H₄³⁺ as a flat trigonal pyramid: a two-sided bound from Temple's inequality, with the next level bounded by Sturmians

An electron moves around these fixed nuclei, with positions (x, y, z) in bohr:
  1: charge 1 at (0, 0, 0.21)
  2: charge 1 at (0.644, 0, −0.07)
  3: charge 1 at (−0.322, 0.558, −0.07)
  4: charge 1 at (−0.322, −0.558, −0.07)
E is the ground-state energy. In atomic units, without the constant repulsion between the nuclei, H = −∇²/2 + V, where V is the sum over the nuclei of −(charge)/(distance from the nucleus). Write Δ for ∇².
A variational calculation with many Gaussians gives E ≈ −3.9330 (computed). It guides the search, but the proof does not rely on it. The task is to bound E from both sides, without a basis set. Proved bounds are rounded outwards at each step, and the window comes from the printed bounds.

Let E₁ be the next level among states that are even in y, as the lowest one is. On these states (H − E)(H − E₁) ≥ 0, as no level lies between. For a trial state with mean ⟨H⟩ < E₁ and variance σ² = ⟨H²⟩ − ⟨H⟩², that gives
  ⟨H⟩ − σ²/(E₁ − ⟨H⟩) ≤ E ≤ ⟨H⟩ (Temple's inequality).
E₁ may be replaced by a proved lower bound that is still above ⟨H⟩, but not by a variational estimate, which is too high. So first bound E₁ from below.

Let T = (k² − ∇²)/2. By the Birman–Schwinger principle, H has as many levels below −k²/2 as −kT⁻¹V has eigenvalues above k. For one nucleus of charge Z, that operator's eigenvalues are Z/n, and its eigenfunctions are the Sturmians of shell n, which are hydrogen-like orbitals that all have the exponent k. Keep the shells n ≤ N on each nucleus, and raise its other eigenvalues to Z/(N + 1). In the inner product ⟨f|T|g⟩, that gives
  −kT⁻¹V ≤ C + F,
where the number C is the sum of Z/(N + 1) over the nuclei, and F is the sum of Z(1/n − 1/(N + 1)) times the projection on each shell that is kept. F has finite rank, so its eigenvalues are those of a small matrix of the Sturmians' overlaps. These are polynomials times exponentials, such as (1 + kR) exp(−kR) for two 1s Sturmians a distance R apart. If C plus F's second largest eigenvalue on these states is at most k, then E₁ ≥ −k²/2. Each step tries one more shell on each group of nuclei, up to N = 3, and keeps the best if it gains enough. Here are the smallest such k, rounded up, as shells are added, where N is listed for the groups of nuclei {1} and {2, 3, 4}:
  N | size of the matrix | C | k | F's two largest eigenvalues | −k²/2, rounded down
  1, 1 | 3 | 2.000 | 2.38 | 1.082, 0.372 | −2.84
  2, 1 | 6 | 1.833 | 2.31 | 1.261, 0.472 | −2.67
  1, 2 | 10 | 1.500 | 2.1 | 1.612, 0.591 | −2.21 (kept)
  2, 2 | 13 | 1.333 | 2.06 | 1.792, 0.717 | −2.13
  1, 3 | 25 | 1.250 | 2.05 | 1.873, 0.791 | −2.11 (kept)
One more step, not shown, raises the bound by less than 5% of its distance from the computed E, so it is not kept. At k = 2.05, the condition was verified in interval arithmetic, which proves E₁ ≥ −2.11.

Terms that are alike share a coefficient, and are written as sums:
  Σ is over all the nuclei
  Σ_A is over nucleus 1
  Σ_B is over nuclei 2, 3 and 4
  Σ_K is over the pairs (1, 2), (1, 3) and (1, 4), 0.70 apart
Inside a sum, a is the electron's distance from the first nucleus and b from the second. So |∇a| = 1 and Δa = 2/a, and c = ∇a·∇b is the cosine of the angle between the directions to the two nuclei. Also r² = x² + y² + z².

Now take ψ = P, with P a combination of Slater-like functions, so that Hψ = VP − ΔP/2. The variance is the mean square of Hψ/ψ − ⟨H⟩, the deviation of the local energy. The tables of regions show where that is large, but do not steer the search. Each round scans a fixed list of functions, with exponents and constants sized from the variational calculation, skipping any that are nearly combinations of those in use. Of the candidates that do not raise ⟨H⟩ too far, it keeps the one that gives the least σ². The others shown are sampled afterwards, favouring a low σ² or ⟨H⟩ but leaving out near-ties with the one kept. These rounds are only computed, and the last state is then treated rigorously.

Using the computed E, draw an exponent at random near 0.9√(−2E), and round it. Start with equal orbitals on all the nuclei, P = Σ(exp(−2.6a)).
Then ⟨H⟩ ≈ −3.80 and σ² ≈ 4.1. Temple's correction is about 4.1/1.7 ≈ 2.4.

Round 1. The variance comes from these regions:
  region | probability | share of σ² | mean deviation there
  within 0.3 of nucleus 1 | 7% | 12% | 0.4
  within 0.3 of nucleus 2, 3 or 4 | 14% | 76% | 2.6
  in between | 72% | 12% | −0.5
  over 1 from every nucleus | 7% | under 0.5% | −0.27
Some of the candidates have these Laplacians:
  f = Σ_B(a exp(−2.6a)), Δf = Σ_B((2/a − 10.4 + 6.76a) exp(−2.6a)).
  f = Σ_B(a² exp(−10a)), Δf = Σ_B((6 − 60a + 100a²) exp(−10a)).
  f = Σ_K(exp(−5a − 5b)), Δf = Σ_K((−10/a − 10/b + 50 + 50c) exp(−5a − 5b)).
  f = z² exp(−2.6√(0.5 + r²))/(0.5 + r²), Δf = (2/(0.5 + r²) − 18.2z²/((0.5 + r²)√(0.5 + r²)) − 14z²/(0.5 + r²)² + 6.76r²z²/(0.5 + r²)² + 13r²z²/((0.5 + r²)²√(0.5 + r²)) + 8r²z²/(0.5 + r²)³) exp(−2.6√(0.5 + r²)).
  f = exp(−2.6√(0.5 + r²)), Δf = (6.76r²/(0.5 + r²) + 2.6r²/((0.5 + r²)√(0.5 + r²)) − 7.8/√(0.5 + r²)) exp(−2.6√(0.5 + r²)).
With the coefficients that minimize σ² for each of the 66 candidates, the results include:
  function | its coefficient | ⟨H⟩ | σ²
  Σ_B(a exp(−2.6a)) | 1.3 | −3.819 | 0.505
  Σ_B(a² exp(−10a)) | 13 | −3.766 | 3.19
  Σ_K(exp(−5a − 5b)) | −3.9 | −3.800 | 2.84
  z² exp(−2.6√(0.5 + r²))/(0.5 + r²) | 5.5 | −3.810 | 3.52
  exp(−2.6√(0.5 + r²)) | 11 | −3.926 | 0.112
Keep exp(−2.6√(0.5 + r²)). Rounded, P = Σ(exp(−2.6a)) + 11 exp(−2.6√(0.5 + r²)).
Then ⟨H⟩ ≈ −3.926 and σ² ≈ 0.11. Temple's correction is about 0.11/1.8 ≈ 0.061.

Round 2. The variance comes from these regions:
  region | probability | share of σ² | mean deviation there
  within 0.3 of nucleus 1 | 7% | 39% | −0.5
  within 0.3 of nucleus 2, 3 or 4 | 10% | 36% | −0.1
  in between | 75% | 24% | 0.04
  over 1 from every nucleus | 8% | 1% | 0.11
Some of the candidates have these Laplacians:
  f = Σ_B(a³ exp(−2.6a)), Δf = Σ_B((12a − 20.8a² + 6.76a³) exp(−2.6a)).
  f = z² exp(−2.6√(1 + r²))/(1 + r²), Δf = (2/(1 + r²) − 18.2z²/((1 + r²)√(1 + r²)) − 14z²/(1 + r²)² + 6.76r²z²/(1 + r²)² + 13r²z²/((1 + r²)²√(1 + r²)) + 8r²z²/(1 + r²)³) exp(−2.6√(1 + r²)).
  f = Σ_B(a exp(−10a)), Δf = Σ_B((2/a − 40 + 100a) exp(−10a)).
  f = Σ_B(exp(−2.6a)/(0.5 + a)), Δf = Σ_B((−5.2/(a(0.5 + a)) + 6.76/(0.5 + a) − 2/(a(0.5 + a)²) + 5.2/(0.5 + a)² + 2/(0.5 + a)³) exp(−2.6a)).
  f = Σ_K((b − a) exp(−2.6b)), Δf = Σ_K((−2/a + 2/b − 10.4 + 5.2a/b − 6.76a + 6.76b + 5.2c) exp(−2.6b)).
With the coefficients that minimize σ² for each of the 65 candidates, the results include:
  function | its coefficient | ⟨H⟩ | σ²
  Σ_B(a³ exp(−2.6a)) | no gain (meaning under about 1%)
  z² exp(−2.6√(1 + r²))/(1 + r²) | −4.2 | −3.9276 | 0.104
  Σ_B(a exp(−10a)) | 0.45 | −3.9263 | 0.0996
  Σ_B(exp(−2.6a)/(0.5 + a)) | −0.11 | −3.9280 | 0.0458
  Σ_K((b − a) exp(−2.6b)) | 0.34 | −3.9318 | 0.0164
Keep Σ_K((b − a) exp(−2.6b)). Rounded, P = Σ(exp(−2.6a)) + 6.5 exp(−2.6√(0.5 + r²)) + 0.34 Σ_K((b − a) exp(−2.6b)).
Then ⟨H⟩ ≈ −3.9318 and σ² ≈ 0.016. Temple's correction is about 0.016/1.8 ≈ 0.0089.

Round 3. The variance comes from these regions:
  region | probability | share of σ² | mean deviation there
  within 0.3 of nucleus 1 | 8% | 19% | 0.03
  within 0.3 of nucleus 2, 3 or 4 | 9% | 23% | −0.15
  in between | 75% | 55% | 0.01
  over 1 from every nucleus | 8% | 3% | 0.07
Some of the candidates have these Laplacians:
  f = Σ_A(a exp(−4a)), Δf = Σ_A((2/a − 16 + 16a) exp(−4a)).
  f = z exp(−4√(1 + r²)), Δf = (16r²z/(1 + r²) + 4r²z/((1 + r²)√(1 + r²)) − 20z/√(1 + r²)) exp(−4√(1 + r²)).
  f = Σ_K(exp(−2.6b)/(2 + a)), Δf = Σ_K((−5.2/(b(2 + a)) + 6.76/(2 + a) − 2/(a(2 + a)²) + 5.2c/(2 + a)² + 2/(2 + a)³) exp(−2.6b)).
  f = Σ_A(exp(−2.6a)/(0.5 + a)), Δf = Σ_A((−5.2/(a(0.5 + a)) + 6.76/(0.5 + a) − 2/(a(0.5 + a)²) + 5.2/(0.5 + a)² + 2/(0.5 + a)³) exp(−2.6a)).
  f = Σ_A(exp(−4a)), Δf = Σ_A((16 − 8/a) exp(−4a)).
With the coefficients that minimize σ² for each of the 63 candidates, the results include:
  function | its coefficient | ⟨H⟩ | σ²
  Σ_A(a exp(−4a)) | 0.38 | −3.9321 | 0.0109
  z exp(−4√(1 + r²)) | 4.8 | −3.9318 | 0.0144
  Σ_K(exp(−2.6b)/(2 + a)) | 0.55 | −3.9322 | 0.00984
  Σ_B(exp(−2.6a)/(0.5 + a)) | no gain
  Σ_A(exp(−2.6a)/(0.5 + a)) | −0.079 | −3.9325 | 0.00556
  Σ_A(exp(−4a)) | −0.18 | −3.9326 | 0.00539
Keep Σ_A(exp(−4a)). Rounded, P = Σ(exp(−2.6a)) + 4.2 exp(−2.6√(0.5 + r²)) + 0.46 Σ_K((b − a) exp(−2.6b)) − 0.18 Σ_A(exp(−4a)).
Then ⟨H⟩ ≈ −3.9326 and σ² ≈ 0.0055. Temple's correction is about 0.0055/1.8 ≈ 0.0031.

Round 4. The variance comes from these regions:
  region | probability | share of σ² | mean deviation there
  within 0.3 of nucleus 1 | 7% | 7% | −0.02
  within 0.3 of nucleus 2, 3 or 4 | 10% | 26% | within ±0.005
  in between | 75% | 62% | within ±0.005
  over 1 from every nucleus | 8% | 5% | 0.05
Some of the candidates have these Laplacians:
  f = Σ_K(exp(−2.6b)/(0.5 + a)), Δf = Σ_K((−5.2/(b(0.5 + a)) + 6.76/(0.5 + a) − 2/(a(0.5 + a)²) + 5.2c/(0.5 + a)² + 2/(0.5 + a)³) exp(−2.6b)).
  f = Σ_B(a exp(−4a)), Δf = Σ_B((2/a − 16 + 16a) exp(−4a)).
  f = Σ_K((b² − a²) exp(−4b)), Δf = Σ_K((8a²/b − 24b − 16a² + 16ac + 16b²) exp(−4b)).
  f = Σ_K(exp(−1.3a − 2.6b)), Δf = Σ_K((−2.6/a − 5.2/b + 1.69(5 + 4c)) exp(−1.3a − 2.6b)).
With the coefficients that minimize σ² for each of the 62 candidates, the results include:
  function | its coefficient | ⟨H⟩ | σ²
  Σ_K(exp(−2.6b)/(0.5 + a)) | −0.061 | −3.9326 | 0.00471
  z² exp(−2.6√(0.5 + r²))/(0.5 + r²) | −0.27 | −3.9327 | 0.00482
  Σ_B(a exp(−4a)) | 0.056 | −3.9327 | 0.00480
  Σ_K((b² − a²) exp(−4b)) | −0.10 | −3.9326 | 0.00435
  Σ_B(exp(−2.6a)/(0.5 + a)) | −0.016 | −3.9326 | 0.00477
  Σ_K(exp(−1.3a − 2.6b)) | −0.091 | −3.9326 | 0.00462
Keep Σ_K((b² − a²) exp(−4b)). Rounded, P = Σ(exp(−2.6a)) + 3.8 exp(−2.6√(0.5 + r²)) + 0.55 Σ_K((b − a) exp(−2.6b)) − 0.21 Σ_A(exp(−4a)) − 0.1 Σ_K((b² − a²) exp(−4b)).
Then ⟨H⟩ ≈ −3.9326 and σ² ≈ 0.0044. Temple's correction is about 0.0044/1.8 ≈ 0.0024.

Round 5. The variance comes from these regions:
  region | probability | share of σ² | mean deviation there
  within 0.3 of nucleus 1 | 7% | 5% | 0.02
  within 0.3 of nucleus 2, 3 or 4 | 10% | 18% | 0.01
  in between | 75% | 72% | −0.01
  over 1 from every nucleus | 8% | 5% | 0.03
Some of the candidates have these Laplacians:
  f = Σ_B(a² exp(−4a)), Δf = Σ_B((6 − 24a + 16a²) exp(−4a)).
  f = Σ_K((a + b) exp(−1.3a − 1.3b)), Δf = Σ_K((2/a − 2.6(a + b)/a + 2/b − 2.6(a + b)/b − 5.2(1 + c) + 3.38(1 + c)(a + b)) exp(−1.3a − 1.3b)).
  f = exp(−4√(0.5 + r²)), Δf = (16r²/(0.5 + r²) + 4r²/((0.5 + r²)√(0.5 + r²)) − 12/√(0.5 + r²)) exp(−4√(0.5 + r²)).
  f = Σ_K((a − b)² exp(−1.3a − 1.3b)), Δf = Σ_K((4(a − b)/a − 2.6(a − b)²/a − 4(a − b)/b − 2.6(a − b)²/b + 4(1 − c) + 3.38(1 + c)(a − b)²) exp(−1.3a − 1.3b)).
  f = Σ_A(a² exp(−4a)), Δf = Σ_A((6 − 24a + 16a²) exp(−4a)).
With the coefficients that minimize σ² for each of the 61 candidates, the results include:
  function | its coefficient | ⟨H⟩ | σ²
  Σ_B(a² exp(−4a)) | 0.18 | −3.93263 | 0.00365
  Σ_K((a + b) exp(−1.3a − 1.3b)) | 0.019 | −3.93254 | 0.00412
  exp(−4√(0.5 + r²)) | −0.74 | −3.93257 | 0.00376
  Σ_K((a − b)² exp(−1.3a − 1.3b)) | no gain
  z² exp(−2.6√(0.5 + r²))/(0.5 + r²) | −0.18 | −3.93266 | 0.00409
  Σ_A(a² exp(−4a)) | 0.089 | −3.93259 | 0.00430
Keep Σ_B(a² exp(−4a)). Rounded, P = Σ(exp(−2.6a)) + 3.3 exp(−2.6√(0.5 + r²)) + 0.57 Σ_K((b − a) exp(−2.6b)) − 0.23 Σ_A(exp(−4a)) − 0.114 Σ_K((b² − a²) exp(−4b)) + 0.18 Σ_B(a² exp(−4a)).
Then ⟨H⟩ ≈ −3.9326 and σ² ≈ 0.0037. Temple's correction is about 0.0037/1.8 ≈ 0.0021.
In one more round, the best candidate cuts σ² by less than 13%, so stop here.

For the last state kept, integration with interval arithmetic on boxes, with separate bounds at the nuclei and far away, gives −3.93279 ≤ ⟨H⟩ ≤ −3.93245 and σ² ≤ 0.00373. Temple's correction is at most 0.00373/1.82 ≤ 0.00205, which proves −3.93484 ≤ E ≤ −3.93245, a window of 0.0024.